Weighted cluster bounds for the spinless t–V model on a two-dimensional net with pentagons, 11-rings and five sites per cell at n = 3/10

Spinless fermions move on an infinite two-dimensional lattice with sites A, B, C, D and E in each cell. Each cell's bonds, with the far end's cell offset in brackets, are of four types:
  α: A–C, B–C
  β: A–E, B–D
  γ: D–E
  δ: E–A(0,1), B–D(1,1)
Coordination numbers are 3 for A, B, D and E, and 2 for C.

  H = Σ_bonds [−t T_ij + V n_i n_j],

with T_ij = c†_i c_j + h.c. and n_i = c†_i c_i. Here t = 1 and V = 1.5. There are n = 3/10 fermions per site, or 3/2 per cell, and e is the ground-state energy per site. How well do clusters of 2 to 14 sites bound e from below?

Bounds are rounded outwards (lower ones down, upper ones up), and levels are rounded down unless marked “about”. Unless stated otherwise, gaps and percentages come from the printed numbers.

Single bonds. Sharing each site's terms equally among its bonds writes H − μ Σ n_i, with μ = −3, as a sum of two-site operators h.
  α, 2 per cell (1 = A, 2 = C): h = −T_12 + 1.5 n_1 n_2 + n_1 + 1.5 n_2. With N = 0 to 2 fermions the lowest levels are 0, 1.25 − 0.25√17 ≥ 0.2192 and 4.
  β, 2 per cell (1 = A, 2 = E): h = −T_12 + 1.5 n_1 n_2 + (n_1 + n_2). The levels are 0, 0 and 3.5.
  γ, 1 per cell (1 = D, 2 = E): the same h as β.
  δ, 2 per cell (1 = E, 2 = A): the same h as β.
A cell has ⟨Σ n_i⟩ = 1.5, so e ≥ [2 × (0) + 2 × (0) + 0 + 2 × (0) − 3 × 1.5]/5 = −0.9000.

Upper bounds come from trial states. Uncorrelated sites, filled at random, have energy 0.189. A Hartree–Fock state with about equal densities on equivalent sites gives e ≤ −0.5009. Separate strips holding 13/14 of the bonds, in matrix-product states of bond dimension 50, give e ≤ −0.4974. A gap is the distance from a lower bound to −0.5009, relative to the energy 0.189 + 0.5009 = 0.6899 gained over the uncorrelated sites.

Anderson's clusters. Averaging a ground state over the lattice's symmetries keeps its energy and gives equivalent terms equal means. The equivalent sites are A ~ B and D ~ E. So if a cluster operator h has the same total coefficient, for each type of term, as one cell of H − μ Σ n_i, then 5e − 1.5μ = ⟨h⟩, which is at least the lowest level λ of h over all sectors of particle number. Each bound has its own best μ, and a cluster's means refer to a mixture of the lowest states of h with the right density. Several clusters (I, II, …) may share h, and then their λ add. In equal sharing, each of them counts once for every symmetric copy that it has per cell. The table gives the lower bound on e when each total is shared equally, and when the shares are optimized. Sites are named by position, so B10 is site B of cell (1,0).
row | sites | shape | bonds | largest sector | equal weights | optimized | gap | seconds
(a) | A00 C00 E00; B00 D11 E11; A00 B00 C00 | path; path; path | 1α 1β; 1γ 1δ; 2α | 3 | −0.9652 | −0.8558 | 51% | <0.1
(b) | A00 D00 E00 A01; B00 C00 D00 D11; A00 B00 C00 D00 | star; star; path | 1β 1γ 1δ; 1α 1β 1δ; 2α 1β | 6 | −0.8286 | −0.7251 | 32% | 0.1
(c) | A00 C00 D00 E00 A01; A00 B00 C00 D00 D11 | tree; tree | 1α 1β 1γ 1δ; 2α 1β 1δ | 10 | −0.7508 | −0.6773 | 26% | <0.1
(d) | B00 B11 C11 D11 E11 D22; A00 B00 C00 D00 E00 A01 | tree; 5-ring, one dangling site | 1α 1β 1γ 2δ; 2α 2β 1γ 1δ | 20 | −0.6842 | −0.6233 | 18% | 0.2
(e) | A00 B00 C00 D00 E00 A01 D11 | 5-ring, two dangling sites | 2α 2β 1γ 2δ | 35 | −0.6539 | −0.6159 | 17% | 0.1
(f) | A00 B00 C00 D00 E00 A01 C01 D11 | 5-ring, three dangling sites | 3α 2β 1γ 2δ | 70 | −0.6483 | −0.6110 | 16% | 0.2
(g) | B00 E10 A11 B11 C11 D11 E11 A12 | 5-ring, three dangling sites | 2α 2β 1γ 3δ | 70 | −0.5997 | −0.5792 | 11% | 0.2
(h) | A00 B00 C00 D00 E00 A01 B01 C01 D11 | 5-ring, four dangling sites | 4α 2β 1γ 2δ | 126 | −0.6764 | −0.6110 | 16% | 0.2
(i) | B00 E10 A11 B11 C11 D11 E11 A12 D22 | 5-ring, four dangling sites | 2α 2β 1γ 4δ | 126 | −0.5895 | −0.5761 | 11% | 0.1
(j) | A00 B00 C00 D00 E00 A01 B01 C01 D01 E01 | two 5-rings | 4α 4β 2γ 1δ | 252 | −0.7286 | −0.5880 | 13% | 0.5
(k) | B00 C00 E10 A11 B11 C11 D11 E11 A12 D22 | 5-ring, five dangling sites | 3α 2β 1γ 4δ | 252 | −0.6395 | −0.5755 | 11% | 0.5
(l) | A00 B00 C00 D00 E00 A11 B11 C11 D11 E11 A12 C12 | two 5-rings, two dangling sites | 5α 4β 2γ 2δ | 924 | −0.6535 | −0.5799 | 11% | 2
(m) | A00 B00 C00 D00 E10 A11 B11 C11 D11 E11 A12 D22 | 5-ring, seven dangling sites | 4α 3β 1γ 4δ | 924 | −0.6231 | −0.5666 | 9.5% | 2
(n) | A00 B00 C00 D00 E00 A01 B01 C01 D11 E11 A12 C12 D12 E12 | 5-ring, 11-ring, one dangling site | 5α 3β 3γ 4δ | 3432 | −0.6732 | −0.6084 | 16% | 14
(o) | B00 B01 A11 B11 C11 D11 E11 A12 B12 C12 D12 E12 D22 D23 | two 5-rings, four dangling sites | 4α 4β 2γ 5δ | 3432 | −0.5831 | −0.5637 | 9.1% | 12
With equal weights (h), (j), (k), (l), (m) and (n) each lose to some smaller cluster. Optimized, (g) with 8 sites beats every equal-weight row. At equal size, optimized (k) beats (j) and (m) beats (l) despite having fewer bonds.

Number the sites as listed, from 1. Row (a) has bonds α 12, β 13 in I, γ 23, δ 12 in II and α 13 23 in III. Its optimized weights, at μ = −2.67, round to
  h on I = −0.94 T_12 − 2 T_13 + 1.5 n_1 n_2 + 3 n_1 n_3 + 2.76 n_1 + 1.25 n_2 + 1.94 n_3.
  h on II = −T_23 − 2 T_12 + 1.5 n_2 n_3 + 3 n_1 n_2 + 1.79 n_1 + 2.67 n_2 + 0.73 n_3.
  h on III = −1.06(T_13 + T_23)/2 + 1.5(n_1 n_3 + n_2 n_3)/2 + 0.79(n_1 + n_2)/2 + 1.42 n_3.
With 0, 1, 2, … fermions the lowest levels are about 0.000, −0.003, 1.92, 10.45 on I; 0.00, −0.271, 1.26, 9.69 on II; 0.000, −0.0005, 0.52, 3.71 on III. The proved minima give e ≥ [−0.0034 − 0.2706 − 0.0005 − 2.67 × 1.5]/5 = −0.8559. A separate certificate, not shown, has less rounded coefficients, and its own minima over all particle numbers give −0.8558.

Row (c) has bonds α 12, β 14, γ 34, δ 45 in I and α 13 23, β 24, δ 25 in II. Its optimized weights, at μ = −0.54, round to
  h on I = −0.54 T_12 − 1.57 T_14 − T_34 − 1.3 T_45 + 1.24 n_1 n_2 + 1.69 n_1 n_4 + 1.5 n_3 n_4 + 1.74 n_4 n_5 + 0.39 n_1 − 0.14 n_5 + 0.17 n_2 − 0.24 n_3 + 1.72 n_4.
  h on II = −0.41 T_13 − 1.05 T_23 − 0.43 T_24 − 0.7 T_25 + 0.78 n_1 n_3 + 0.98 n_2 n_3 + 1.31 n_2 n_4 + 1.26 n_2 n_5 + 0.12 n_1 + 0.71 n_2 + 0.37 n_3 − 0.27 n_4 − 0.13 n_5.
The levels are about 0.00, −1.576, −1.572, −1.46, 0.41, 8.07 on I; 0.00, −1.004, −1.001, −0.972, 0.28, 5.13 on II. The proved minima give e ≥ [−1.5759 − 1.0037 − 0.54 × 1.5]/5 ≥ −0.6780. A separate certificate with less rounded coefficients gives −0.6773.

Row (i) has bonds α 35 45, β 37 46, γ 67, δ 16 23 49 78. In its certificate, at μ = −0.77, h is the sum over rows of the coefficient times the average of the operators.
operators | equal share | mean at equal shares (uncertified) | optimized coefficient, rounded
T_ij on δ bonds, total −2:
  T_16, T_78 | 1/2 | 0.46 | −1.24
  T_23, T_49 | 1/2 | 0.56 | −0.76
n_i n_j on δ bonds, total 3:
  n_1 n_6, n_7 n_8 | 1/2 | 0.02 | 1.63
  n_2 n_3, n_4 n_9 | 1/2 | 0.01 | 1.37
n_i on A and B, total 1.54:
  n_1, n_8 | 1/2 | 0.25 | 0.41
  n_3, n_4 | 1/2 | 0.43 | 1.13
n_i on D and E, total 1.54:
  n_2, n_9 | 1/2 | 0.25 | 0.23
  n_6, n_7 | 1/2 | 0.33 | 1.31
The terms that leave no choice add −2(T_35 + T_45)/2 − 2(T_37 + T_46)/2 − T_67 + 3(n_3 n_5 + n_4 n_5)/2 + 3(n_3 n_7 + n_4 n_6)/2 + 1.5 n_6 n_7 + 0.77 n_5.
The levels are about 0.00, −1.49, −1.723, −1.726, −1.50, −1.03, 0.47, 2.84, 8.25, 14.35. The proved minimum gives e ≥ [−1.7258 − 0.77 × 1.5]/5 ≥ −0.5762. A separate certificate with less rounded coefficients gives −0.5761. Equal weights let ⟨n_3⟩ exceed ⟨n_1⟩ by 0.18, and the optimum brings both to about 0.35.

Reweighting (i) gains 0.0134, or 15% of its gap at equal weights. By the unrounded bounds of separate runs, reweighting only n_i gives 90% of that gain, only T_ij gives 9% and only n_i n_j gives under 1%. Reweighting all but n_i gives 12%, all but T_ij gives 95% and all but n_i n_j gives over 99%.

The gap 0.0752 of (i) splits among the terms of H by the difference of their uncertified means:
term | coefficient per site | mean in the bound | in the best trial state | part of the gap
T_ij on α bonds | −0.4 | 0.42630 | 0.45307 | −0.0107
T_ij on β bonds | −0.4 | 0.45242 | 0.43972 | 0.0051
T_ij on γ bonds | −0.2 | 0.31819 | 0.22473 | 0.0187
T_ij on δ bonds | −0.4 | 0.52000 | 0.47387 | 0.0185
n_i n_j on α bonds | 0.6 | 0.01727 | 0.03972 | 0.0135
n_i n_j on β bonds | 0.6 | 0.02630 | 0.04676 | 0.0123
n_i n_j on γ bonds | 0.3 | 0.03421 | 0.05121 | 0.0051
n_i n_j on δ bonds | 0.6 | 0.01780 | 0.03896 | 0.0127

Result: −0.5637 ≤ e ≤ −0.5009, a gap of 9.1%. The lower bound comes from row (o), by a separate certificate that is not shown.